Order of two Bloch levels at M in a hexagonal lattice with space group P6̄2c

A particle in the infinite continuum has H = −∇² + V, with

V = −0.8 C₁ − 0.6 C₂ + 0.6 C₃
C₁ = [sin x − sin y − sin(x − y)] sin z
C₂ = sin(2x − y) − sin(x − 2y) − sin(x + y)
C₃ = [sin 2x − sin 2y − sin(2x − 2y)] sin z

The coordinates are the phases bᵢ·r of the cell's reciprocal basis, so ∇² = ∂x² + ∂x∂y + ∂y² + 1.5∂z², with energies in units of ħ²b₁²/2m. Reciprocal vectors G = (h, j, l) have integer entries, and |G|² = h² + hj + j² + 1.5l².

At Bloch vector k = (1/2, 0, 0), sector A is even under (x, y, z) → (−x, −x + y, z + π) and (−x, −x + y, −z). Sector B is odd under (−x, −x + y, z + π) and (−x, −x + y, −z). Bound their lowest levels, E_A and E_B, and Δ = E_B − E_A.

Bounds are rounded outwards (lower ones down, upper ones up), and each term in a sum's upper bound is rounded up. Percentages, and bounds on Δ for this V, come from the printed numbers.

Term by term V ≥ −(0.8×3 + 0.6×3 + 0.6×3) = −6, and subdividing the cell proves V ≥ v = −3.64.

Sector A has symmetrized waves of kinetic energy 0.25, 0.75, 0.75, …, of which ten are needed.

function | kinetic energy t | mean square
f₁ = cos(x/2) | 0.25 | 1/2
f₂ = sin(3x/2 − y) − sin(x/2 + y) | 1.75 | 1
f₃ = sin(x/2) sin z | 1.75 | 1/4
f₄ = sin(3x/2 − y) sin z + sin(x/2 + y) sin z | 3.25 | 1/2
f₅ = sin(3x/2 − 2y) + sin(x/2 − 2y) | 3.25 | 1
f₆ = sin(3x/2) sin z | 3.75 | 1/4
f₇ = sin(5x/2 − y) − sin(3x/2 + y) | 4.75 | 1
f₈ = sin(3x/2 − 2y) sin z − sin(x/2 − 2y) sin z | 4.75 | 1/2
f₉ = sin(5x/2 − 2y) sin z + sin(x/2 + 2y) sin z | 6.75 | 1/2
f₁₀ = sin(5x/2) sin z | 7.75 | 1/4

C₁f₁ = (1/2) f₃ − (1/2) f₄ + (1/2) f₆
C₂f₁ = (1/2) f₂ − (1/2) f₅ + (1/2) f₇
C₃f₁ = (1/2) f₆ − (1/2) f₈ − (1/2) f₉ + (1/2) f₁₀
Vf₁ = −0.3 f₂ − 0.4 f₃ + 0.4 f₄ + 0.3 f₅ − 0.1 f₆ − 0.3 f₇ − 0.3 f₈ − 0.3 f₉ + 0.3 f₁₀

So f₁ has energy θ = 0.25, and squared couplings (after normalization) w₂ = 0.3²×2 = 0.18, w₃ = 0.4²/2 = 0.08, w₄ = 0.4² = 0.16, w₅ = 0.3²×2 = 0.18, w₆ = 0.1²/2 = 0.005, w₇ = 0.3²×2 = 0.18, w₈ = 0.3² = 0.09, w₉ = 0.3² = 0.09 and w₁₀ = 0.3²/2 = 0.045. W = V − v is nonnegative with mean 3.64 in f₁, so Cauchy–Schwarz gives W ≥ |Wf₁⟩⟨Wf₁|/⟨f₁, Wf₁⟩ (Aronszajn). This rank-one term lifts the lowest level of −∇² + v from −3.39 to at least E, for any E between that and the next level, −2.89, at which Σ w/(t + v − E) ≤ 3.64²/(E + 3.39) − 3.64. At E = −2.9 the left side is 0.26/1.01 + 0.34/2.51 + 0.005/3.01 + 0.27/4.01 + 0.09/6.01 + 0.045/7.01 ≤ 0.258 + 0.136 + 0.002 + 0.068 + 0.015 + 0.007 = 0.486 and the right is at least 23.4, so E_A ≥ −2.9. V averages 0 in f₂, so f₁ + u f₂ has energy (0.25 − 1.2 u + 3.5 u²)/(1 + 2 u²), and u = 0.19 gives E_A ≤ 0.14.

Sector B starts at t = 0.25, 1.75, 1.75, …, of which eleven are needed.

function | t | mean square
g₁ = sin(x/2) | 0.25 | 1/2
g₂ = cos(3x/2 − y) − cos(x/2 + y) | 1.75 | 1
g₃ = cos(x/2) sin z | 1.75 | 1/4
g₄ = cos(x/2 − y) sin z | 2.25 | 1/4
g₅ = cos(3x/2 − y) sin z + cos(x/2 + y) sin z | 3.25 | 1/2
g₆ = cos(3x/2 − 2y) − cos(x/2 − 2y) | 3.25 | 1
g₇ = cos(3x/2) sin z | 3.75 | 1/4
g₈ = cos(5x/2 − y) − cos(3x/2 + y) | 4.75 | 1
g₉ = cos(3x/2 − 2y) sin z + cos(x/2 − 2y) sin z | 4.75 | 1/2
g₁₀ = cos(5x/2 − 2y) sin z + cos(x/2 + 2y) sin z | 6.75 | 1/2
g₁₁ = cos(5x/2) sin z | 7.75 | 1/4

C₁g₁ = (1/2) g₃ − g₄ + (1/2) g₅ − (1/2) g₇
C₂g₁ = (1/2) g₂ + (1/2) g₆ − (1/2) g₈
C₃g₁ = (1/2) g₇ − (1/2) g₉ + (1/2) g₁₀ − (1/2) g₁₁
Vg₁ = −0.3 g₂ − 0.4 g₃ + 0.8 g₄ − 0.4 g₅ − 0.3 g₆ + 0.7 g₇ + 0.3 g₈ − 0.3 g₉ + 0.3 g₁₀ − 0.3 g₁₁

Here θ = 0.25, and w₂ = 0.3²×2 = 0.18, w₃ = 0.4²/2 = 0.08, w₄ = 0.8²/2 = 0.32, w₅ = 0.4² = 0.16, w₆ = 0.3²×2 = 0.18, w₇ = 0.7²/2 = 0.245, w₈ = 0.3²×2 = 0.18, w₉ = 0.3² = 0.09, w₁₀ = 0.3² = 0.09 and w₁₁ = 0.3²/2 = 0.045. Now W has mean 3.64, and E = −1.95 lies between −3.39 and −1.89. The sum is 0.26/0.06 + 0.32/0.56 + 0.34/1.56 + 0.245/2.06 + 0.27/3.06 + 0.09/5.06 + 0.045/6.06 ≤ 4.334 + 0.572 + 0.218 + 0.119 + 0.089 + 0.018 + 0.008 = 5.358, against 3.64²/1.44 − 3.64 ≥ 5.561, so E_B ≥ −1.95. V averages 0 in g₄, so g₁ + u g₄ has energy (0.25 + 0.8 u + 1.125 u²)/(1 + 0.5 u²), and u = −0.37 gives E_B ≤ 0.11.

So far −2.09 ≤ Δ ≤ 3.01, which leaves the order open. Now let P project on a sector's n functions of least kinetic energy, listed above or not. Ritz's upper bound ignores the rest. Schur's lower bound keeps the couplings to them, but lowers V to −3.64 among them. Aronszajn's lowers W = V + 3.64 ≥ 0 to WP(PWP)⁻¹PW, and also bounds the second level, which Temple's inequality needs.

sector | n | Ritz (upper) | Schur | Aronszajn | Temple | (upper − best lower)/splitting | time
A | 1 | 0.25 | −2.90 | −2.90 | no bound | 3207% | 4 ms
A | 3 | 0.25 | −2.12 | −1.96 | no bound | 2250% | 5 ms
A | 7 | 0.07 | −1.10 | −0.90 | no bound | 988% | 5 ms
A | 16 | −0.14 | −0.32 | −0.29 | −2.37 | 153% | 8 ms
A | 40 | −0.215 | −0.228 | −0.227 | −0.490 | 12% | 12 ms
A | 89 | −0.22369 | −0.22409 | −0.22407 | −0.24054 | 0.39% | 30 ms
A | 199 | −0.2240151 | −0.2240168 | −0.2240168 | −0.2241432 | 0.0017% | 0.1 s
B | 1 | 0.25 | −2.08 | −1.95 | no bound | 2240% | 4 ms
B | 4 | 0.10 | −1.79 | −1.53 | no bound | 1659% | 5 ms
B | 11 | −0.14 | −0.75 | −0.62 | −2.06 | 489% | 5 ms
B | 29 | −0.309 | −0.329 | −0.327 | −0.435 | 18% | 8 ms
B | 66 | −0.3212 | −0.3225 | −0.3225 | −0.3365 | 1.3% | 17 ms
B | 146 | −0.322232 | −0.322245 | −0.322245 | −0.322501 | 0.013% | 52 ms
B | 318 | −0.32224303 | −0.32224306 | −0.32224306 | −0.32224366 | 3.1×10⁻⁵% | 0.2 s

Hence −0.09822796 ≤ Δ ≤ −0.09822623, and B is lower. The table's percentages take the splitting as 0.098227095. Among all the levels at this k (uncertified), E_A is band 2 and E_B is band 1.

First-order perturbation theory gives Δ = 0, missing the splitting. Second order gives 0.25 − 0.26/1.5 − 0.34/3 − 0.005/3.5 − 0.27/4.5 − 0.09/6.5 − 0.045/7.5 ≈ −0.118 for A, which is provably too high, by about 108% of |Δ|. For B it gives 0.25 − 0.26/1.5 − 0.32/2 − 0.34/3 − 0.245/3.5 − 0.27/4.5 − 0.09/6.5 − 0.045/7.5 ≈ −0.347, which is provably too low, by about 25% of |Δ|.

By Hellmann–Feynman, ⟨C⟩ is a level's slope in that term's amplitude. Every term has mean 0 in f₁ and g₁. The means in the converged states are uncertified, and the last column is proved.

term | mean in state A | in state B | Δ without the term
C₁ | 0.86 | 0.86 | [0.00103, 0.00104]
C₂ | 0.36 | 0.36 | [−0.0935, −0.0934]
C₃ | −0.37 | −0.36 | [−0.0829, −0.0828]

Removing C₁ reverses the order.